Is there a gap in a qubit chain with the moves 001 ↔ 010 and 011 ↔ 101?

Each site of an infinite chain has the states |0⟩, |1⟩, and H = Σhᵢ, where hᵢ acts on 3 consecutive sites as 2P₁ + 2P₂ + P₃, with orthogonal projectors on
P₁: 2|001⟩ − |010⟩
P₂: |011⟩ − 2|101⟩
P₃: |100⟩
Bound Δ, the infimum of the positive spectrum over all finite defects and domain walls between zero-energy states.

All bounds are rounded outwards (lower ones down, upper ones up). The percentage width comes from the printed bounds, as does the percentage after “at least”, which is rounded down.

The moves conserve the count N(1). Up to period 3, the repeating patterns on which no term acts are 0 and 1.

Upper bounds. H maps a finite defect in such patterns only to other shapes and positions of it, and any positive level among these is at least Δ (z is the Bloch phase per step, tried at ±1). A search of hundreds of defects for low levels gave these examples:
- …000 1 000… only hops, in steps of 1. On it 5H = 15 − 4z − 4z⁻¹. At z = 1 this is 7/5.
- …111 000… cannot move. On it H = 1.
- …111 0 111… only hops, in steps of 1. On it 5H = 10 − 4z − 4z⁻¹. At z = 1 this is 2/5.

On 4 sites, h₁+h₂ splits the strings on which it acts into connected classes:
0001 0010 0100: [[8,−4,0], [−4,10,−4], [0,−4,7]]/5, characteristic polynomial 25x³ − 125x² + 174x − 64, eigenvalues 0.585, 1.50, 2.91
0011 0101: [[10,−8], [−8,10]]/5, eigenvalues 2/5, 18/5
0110 1001 1010: [[2,0,−4], [0,13,−4], [−4,−4,10]]/5, characteristic polynomial 25x³ − 125x² + 144x − 4, eigenvalues 0.0285, 1.74, 3.23
0111 1011 1101: [[2,−4,0], [−4,10,−4], [0,−4,8]]/5, eigenvalues 0, 6/5, 14/5
1000 (and 1 more with this spectrum): 1

On 5 sites, h₁+h₂+h₃ has these lowest classes:
00001 00010 00100 01000: [[8,−4,0,0], [−4,10,−4,0], [0,−4,15,−4], [0,0,−4,7]]/5, characteristic polynomial 25x⁴ − 200x³ + 533x² − 554x + 192, eigenvalues 0.747, 1.17, 2.36, 3.72
00011 00101 00110 01001 01010: [[10,−8,0,0,0], [−8,18,0,−4,0], [0,0,10,0,−8], [0,−4,0,15,−4], [0,0,−8,−4,12]]/5, characteristic polynomial 625x⁵ − 8125x⁴ + 37650x³ − 74100x² + 57544x − 13984, eigenvalues 0.449, 0.943, 2.68, 4.02, …
00111 01011 01101 10011 10101: [[10,−8,0,0,0], [−8,12,−4,0,0], [0,−4,10,0,−4], [0,0,0,15,−8], [0,0,−4,−8,18]]/5, characteristic polynomial 625x⁵ − 8125x⁴ + 37650x³ − 74900x² + 60584x − 13792, eigenvalues 0.363, 1.34, 2.25, 3.98, …
01110 10110 11001 11010: [[2,−4,0,0], [−4,10,0,−4], [0,0,13,−4], [0,−4,−4,10]]/5, characteristic polynomial 125x⁴ − 875x³ + 1890x² − 1220x + 8, eigenvalues 0.00663, 1.17, 2.45, 3.38
01111 10111 11011 11101: [[2,−4,0,0], [−4,10,−4,0], [0,−4,10,−4], [0,0,−4,8]]/5, characteristic polynomial x(x − 2)(25x² − 100x + 68), eigenvalues 0, (10 − 4√2)/5, 2, (10 + 4√2)/5

A short certificate, checked exactly, is M = 0.3{h₁,h₂} + 0.63{h₂,h₃} + 0.07{h₃,h₄} + 0.5{h₁,h₃} + 0.5{h₂,h₄} + {h₁,h₄} + ΣᵢΣ_P aᵢ(P) g(P) Pᵢ ≥ 0, where h = Σg(P) P:
projector | g | a₁, a₂, a₃, a₄ | g − Σa
P₁ | 2 | 0.5, 0.3, 0.6, 0.21 | 0.39
P₂ | 2 | 0.25, 0.75, 0.55, 0.06 | 0.39
P₃ | 1 | 0.4, 0.05, 0.15, 0.01 | 0.39
The anticommutators have total weight 1 at each distance up to 3, as in H², and farther terms commute and have products ≥ 0. So the translates of M add up to at most H² − 0.39H, and Δ ≥ 0.39.

Lower bounds. Let εₘ be the least nonzero level of m consecutive terms with open ends. Terms more than 2 apart commute, so their products are ≥ 0, and ‖h‖ ≤ 2. Squaring the block and adding its translates, as Knabe did, then gives Δ ≥ (mεₘ − 2² × 2)/(m − 2), which no length below makes positive. More flexibly, a semidefinite program makes Σᵢⱼhᵢhⱼ/(m − |i − j|) − γΣhᵢ/m + Y⊗1 − 1⊗Y ≥ 0 on the block, where Y acts on the excited states of m − 1 terms, within each class of strings that they connect. Over all translates Y cancels and only distant products are missing, so H² ≥ γH and Δ ≥ γ.
m | largest matrix | εₘ ≥ | in the class of | unknowns in Y | γ | seconds
3 | 5 | 0.00662 | 01110 | 20 | 0.399999 | 0.05
4 | 9 | 0.00161 | 011110 | – | not run | 0.01
5 | 14 | 0.000400 | 0111110 | – | not run | 0.02
6 | 28 | 0.00009 | 01111110 | – | not run | 0.03
7 | 48 | 0.00002 | 011111110 | – | not run | 0.04
8 | 90 | 0.000006 | 0111111110 | – | not run | 0.07
9 | 165 | 0.000001 | 01111111110 | – | not run | 0.2

What mattered at m = 3. Each version of that inequality is limited by a worst block state (uncertified), whose products at distance 0, 1, … add up to about the best γ, in units of its energy. With Y = 0 it has 2, 59, 39% of its energy on successive terms, whereas Y forces equal shares.
version | % of its energy in the leading parts of h | products by distance | γ
Y = 0 | P₃: 47, P₁: 39, P₂: 14 | 1.530, −2.262, ≈0 | none
full | P₂: 100 | 2.000, −1.600, ≈0 | 0.399999

So 0.399999 ≤ Δ ≤ 2/5, a width of under 0.001% of the upper bound. The level ε₉ ≤ 0.000002, with ≈0, ≈0, ≈0, ≈0, <1, 1, 2, 63, 34% of its energy on successive terms, lies at least 99% below Δ: the ends put it inside the bulk gap.